Certifying the spin gap of the anion of 1,8-naphthoquinodimethane in the Pariser–Parr–Pople model

The neutral parent is C₁₂H₁₀, with the SMILES [CH2]c1cccc2cccc([CH2])c12. Its 12 carbons, numbered in that order, have one π orbital each, and the 13 bonds are 1–2–…–11, 2–12, 6–12 and 10–12. The Hamiltonian is H = −t Σ hᵢⱼ + U Σ nᵢ↑nᵢ↓ + Σ Vᵢⱼ(nᵢ − 1)(nⱼ − 1), where hᵢⱼ = Σσ (c†ᵢσ cⱼσ + h.c.) hops along a bond. Here t = 2.4 eV and U = 8 eV. The geometry is idealized as flat, with bonds of 1.4 Å, regular rings and radial bonds from the rings. The last sum has each pair of atoms once. At r Å apart, Vᵢⱼ is the screened form U/(2√(1 + 0.6117r²)) rounded to 0.01 eV, which at the shortest distances gives 2.70 eV at 1.40 Å, 1.87 eV at 2.42 Å and 1.66 eV at 2.80 Å.

For 13 π electrons in this finite lattice model, E(S) is the lowest energy with total spin S. Which spin lies lowest, and by how much?

Bounds are rounded outwards (lower ones down, upper ones up). Gaps and percentages come from the rounded numbers.

The Hückel levels are ±5.746, ±4.157, ±3.614, ±2.400 (twice) and 0 (twice) eV, so 13 free electrons leave an open shell, with three in the two orbitals at 0 eV. That level is spanned by |1⟩ − |3⟩ + |5⟩ − |7⟩ + |9⟩ − |11⟩ and 3|1⟩ − 2|3⟩ + 2|5⟩ − |7⟩ + |9⟩ − |12⟩. The table has the first four of the six possible spins.

S | multiplets | free electrons | E(S) ≤ (Lanczos vector)
1/2 | 339,768 | −36.63 | −17.831
3/2 | 283,140 | −34.23 | −16.354
5/2 | 94,380 | −29.43 | −12.929
7/2 | 13,728 | −23.42 | −8.762

The trial states suggest Δ = E(3/2) − E(1/2) ≈ 1.477 eV, but a positive lower bound on Δ needs a lower bound on E(3/2) above −17.831 eV. We minimize ⟨H⟩ over moments for which ⟨A†B⟩ is a positive semidefinite matrix, and verify the dual solution in interval arithmetic. The sector enters as ⟨A†Z⟩ = 0 for Z = Σnᵢ − 13 and the total Sᶻ − S and S⁺, which annihilate a multiplet's top state. Moments are averaged over the symmetry (1↔11, 2↔10, 3↔9, 4↔8, 5↔7). Rung 0 draws A and B from 1, cᵢσ, nᵢ, nᵢ↑nᵢ↓, cᵢ↑cᵢ↓ and the spins Sᵢ, and each later rung adds a family, all together with adjoints, spin-rotated images and i ↔ j.

rung | added | moments | seconds | E(1/2) ≥ | E(3/2) ≥ | Δ ≥ | Δ ≤
0 | – | 474 and 474 | 0.6 | −29.200 | −26.940 | −9.109 | 12.846
1 | nᵢ↓cᵢ↑ on the 12 atoms | 680 and 680 | 0.9 | −21.171 | −19.667 | −1.836 | 4.817
2 | c†ᵢσ cⱼσ′ and cᵢσ cⱼσ′ on the 13 bonds | 1966 and 1966 | 15 | −19.972 | −18.395 | −0.564 | 3.618
3 | Sᶻᵢcⱼ↑ + S⁻ᵢcⱼ↓ on the 13 bonds | 2738 and 2738 | 28 | −19.141 | −17.781 | 0.050 | 2.787
4 | nᵢcⱼ↑ on the 13 bonds | 4024 and 4024 | 71 | −18.971 | −17.537 | 0.294 | 2.617

Rung 3 is the first to prove Δ > 0, and the last bracket is 157% as wide as the expected gap. For the other spins, rung 1 without the condition on S⁺ gives E(S) ≥ −16.309 eV for all S ≥ 5/2. So the ground state is a doublet, and these bounds put every other spin at least 0.294 eV higher. The differences of each rung's two lower bounds, 1.504, 1.577, 1.360 and 1.434 eV from rung 1 on, are only estimates. At rung 2, a rotation-invariant mixture with only ⟨S²⟩ ≥ 15/4 has 846 moments and gives E(3/2) ≥ −20.126 eV, a loss of 1.731 eV. Keeping Sᶻ = 3/2 but dropping the condition on S⁺ gives −18.414 eV, a loss of 0.019 eV.

Some uncertified moments at rung 4, beside the symmetry-averaged trial states', are:

moment | S = 1/2, optimum | S = 1/2, trial | S = 3/2, optimum | S = 3/2, trial
⟨Sᶻ₁⟩ | 0.176 | 0.233 | 0.346 | 0.385
⟨Sᶻ₂⟩ | −0.013 | −0.040 | 0.010 | 0.035
⟨Sᶻ₃⟩ | 0.032 | 0.018 | 0.133 | 0.100
⟨Sᶻ₄⟩ | 0.002 | −0.011 | 0.062 | 0.026
⟨Sᶻ₅⟩ | 0.026 | 0.004 | 0.125 | 0.193
⟨Sᶻ₆⟩ | −0.0001 | −0.011 | 0.039 | −0.054
⟨Sᶻ₁₂⟩ | 0.056 | 0.102 | 0.107 | 0.073
⟨h₁₂⟩ | 1.181 | 1.179 | 0.952 | 0.850
⟨h₂₃⟩ | 0.995 | 0.981 | 1.042 | 1.047
⟨h₂,₁₂⟩ | 0.922 | 0.928 | 0.954 | 0.957
⟨h₃₄⟩ | 1.243 | 1.282 | 1.111 | 1.282
⟨h₄₅⟩ | 1.212 | 1.227 | 1.136 | 1.015
⟨h₅₆⟩ | 1.029 | 1.047 | 1.018 | 1.034
⟨h₆,₁₂⟩ | 1.022 | 1.004 | 0.891 | 1.020
electrons per orbital at −3.614 | 1.955 | 1.945 | 1.939 | 1.939
electrons per orbital at −2.400 | 1.925 | 1.927 | 1.881 | 1.924
electrons per orbital at 0.000 | 1.355 | 1.428 | 1.048 | 1.010
electrons per orbital at 2.400 | 0.183 | 0.126 | 0.535 | 0.543
electrons per orbital at 3.614 | 0.089 | 0.074 | 0.109 | 0.083

For the plain Hubbard model on the same graph, in units of t, the first rungs give these lower bounds on Δ.

model | E(1/2) ≤ | E(3/2) ≤ | difference | rung 1 | rung 2
Hubbard, U = 1t | −11.993 | −11.205 | 0.788 | 0.512 | 0.536
Hubbard, U = 2t | −9.116 | −8.486 | 0.630 | −0.057 | 0.041
Hubbard, U = 4t | −4.425 | −4.003 | 0.422 | −0.963 | −0.728